Two coupled potential curves

(a) A particle on the line with two internal states has H = −d²/dx² + [[V₁, C], [C, V₂]] (ħ²/2m = 1), with V₁ = x², V₂ = x² − 6x + 1 and C = x/2. Enclose its lowest energy E₀.
(b) As in (a), with C = 2x.
(c) As in (a), with C = 3x.

Bounds are rounded outwards (lower ones down, upper ones up). Gaps and percentages come from the rounded numbers as printed.

(a) Each channel obeys −d²/dx² ≥ W′ − W² with a W of its own. So with Uᵢ = Vᵢ + Wᵢ′ − Wᵢ², H ≥ E if U₁ > E and (U₁ − E)(U₂ − E) ≥ C² everywhere.

Take W₁ = W₂ = 2x/3 − 2, and E = −15/2. Then
  U₁ − E = 5x²/9 + 8x/3 + 25/6 = (5/9)(x + 12/5)² + 29/30
  U₂ − E = 5x²/9 − 10x/3 + 31/6
  (U₁ − E)(U₂ − E) − C² = 25x⁴/81 − 10x³/27 − 427x²/108 − x/9 + 775/36 = (x − 3)²[(25/81)(x + 12/5)² + 55/216] + (1/8)(x − 5)² + 1/9
so E₀ ≥ −15/2 = −7.5.

Upper bound. Put exp(−a(x − bᵢ)²/2) in channel i, with overlap exp(−a(b₁ − b₂)²/4). For a = 1, b₁ = 3 and b₂ = 3, the channels' energies are 1/2 + 1/2 + 9 = 10 and 1/2 + 1/2 − 8 = −7, and their coupling is 3/2. So E₀ ≤ 3/2 − √((17/2)² + 9/4) = 3/2 − √298/2 < −7.1313.

So −7.5000 ≤ E₀ ≤ −7.1313, a gap of 37% of the height above the lower adiabatic curve's minimum (1.00). Numerically (uncertified) E₀ ≈ −7.13179. On the same scale the lower bound misses it by 37%, and the upper by 0.049%.

(b) Take W₁ = W₂ = 2x/3 − 2, and E = −19/2. Then
  U₁ − E = 5x²/9 + 8x/3 + 37/6 = (5/9)(x + 12/5)² + 89/30
  U₂ − E = 5x²/9 − 10x/3 + 43/6
  (U₁ − E)(U₂ − E) − C² = 25x⁴/81 − 10x³/27 − 148x²/27 − 13x/9 + 1591/36 = (25/81)(x² − 3x/5 − 21/2)² + (8/9)(x − 3)² + 13/6
so E₀ ≥ −19/2 = −9.5.

Take W₁ = x/2 − 7/5 and W₂ = 9x/10 − 3, and E = −55/6. Then
  U₁ − E = 3x²/4 + 7x/5 + 578/75 = (3/4)(x + 14/15)² + 529/75
  U₂ − E = 19x²/100 − 3x/5 + 31/15
  (U₁ − E)(U₂ − E) − C² = 57x⁴/400 − 23x³/125 − 13693x²/7500 − 649x/375 + 17918/1125 = (x − 10/3)²[(57/400)(x + 766/285)² + 23969/142500] + (1/2)(x − 508/225)² + 3628/50625
so E₀ ≥ −55/6 > −9.1667.

For a = 1, b₁ = 10/3 and b₂ = 10/3, the channels' energies are 1/2 + 1/2 + 100/9 = 109/9 and 1/2 + 1/2 − 71/9 = −62/9, and their coupling is 20/3. So E₀ ≤ 47/18 − √((19/2)² + 400/9) = 47/18 − √4849/6 < −8.9946.

So −9.1667 ≤ E₀ ≤ −8.9946, a gap of 17% of the height above the lower adiabatic curve's minimum (1.00). Numerically (uncertified) E₀ ≈ −8.99582. On the same scale the lower bounds −9.5000 and −9.1667 miss it by 50% and 17%, and the upper by 0.12%.

(c) Take W₁ = W₂ = 2x/3 − 13/6, and E = −47/4. Then
  U₁ − E = 5x²/9 + 26x/9 + 139/18 = (5/9)(x + 13/5)² + 119/30
  U₂ − E = 5x²/9 − 28x/9 + 157/18
  (U₁ − E)(U₂ − E) − C² = 25x⁴/81 − 10x³/81 − 239x²/27 + 95x/81 + 21823/324 = (25/81)(x² − x/5 − 73/5)² + (4/27)(x − 17/8)² + 43/48
so E₀ ≥ −47/4 = −11.75.

Take W₁ = x/2 − 3/2 and W₂ = 7x/8 − 25/8, and E = −23/2. Then
  U₁ − E = 3x²/4 + 3x/2 + 39/4 = (3/4)(x + 1)² + 9
  U₂ − E = 15x²/64 − 17x/32 + 231/64
  (U₁ − E)(U₂ − E) − C² = 45x⁴/256 − 3x³/64 − 615x²/128 + 15x/64 + 9009/256 = (45/256)(x² − 2x/15 − 14)² + (27/448)(x − 7/2)² + 241x²/4480
so E₀ ≥ −23/2 = −11.5.

For a = 1, b₁ = 11/3 and b₂ = 11/3, the channels' energies are 1/2 + 1/2 + 121/9 = 130/9 and 1/2 + 1/2 − 68/9 = −59/9, and their coupling is 11. So E₀ ≤ 71/18 − √((21/2)² + 121) = 71/18 − 5√37/2 < −11.2624.

So −11.5000 ≤ E₀ ≤ −11.2624, a gap of 24% of the height above the lower adiabatic curve's minimum (1.00). Numerically (uncertified) E₀ ≈ −11.26475. On the same scale the lower bounds −11.7500 and −11.5000 miss it by 49% and 24%, and the upper by 0.24%.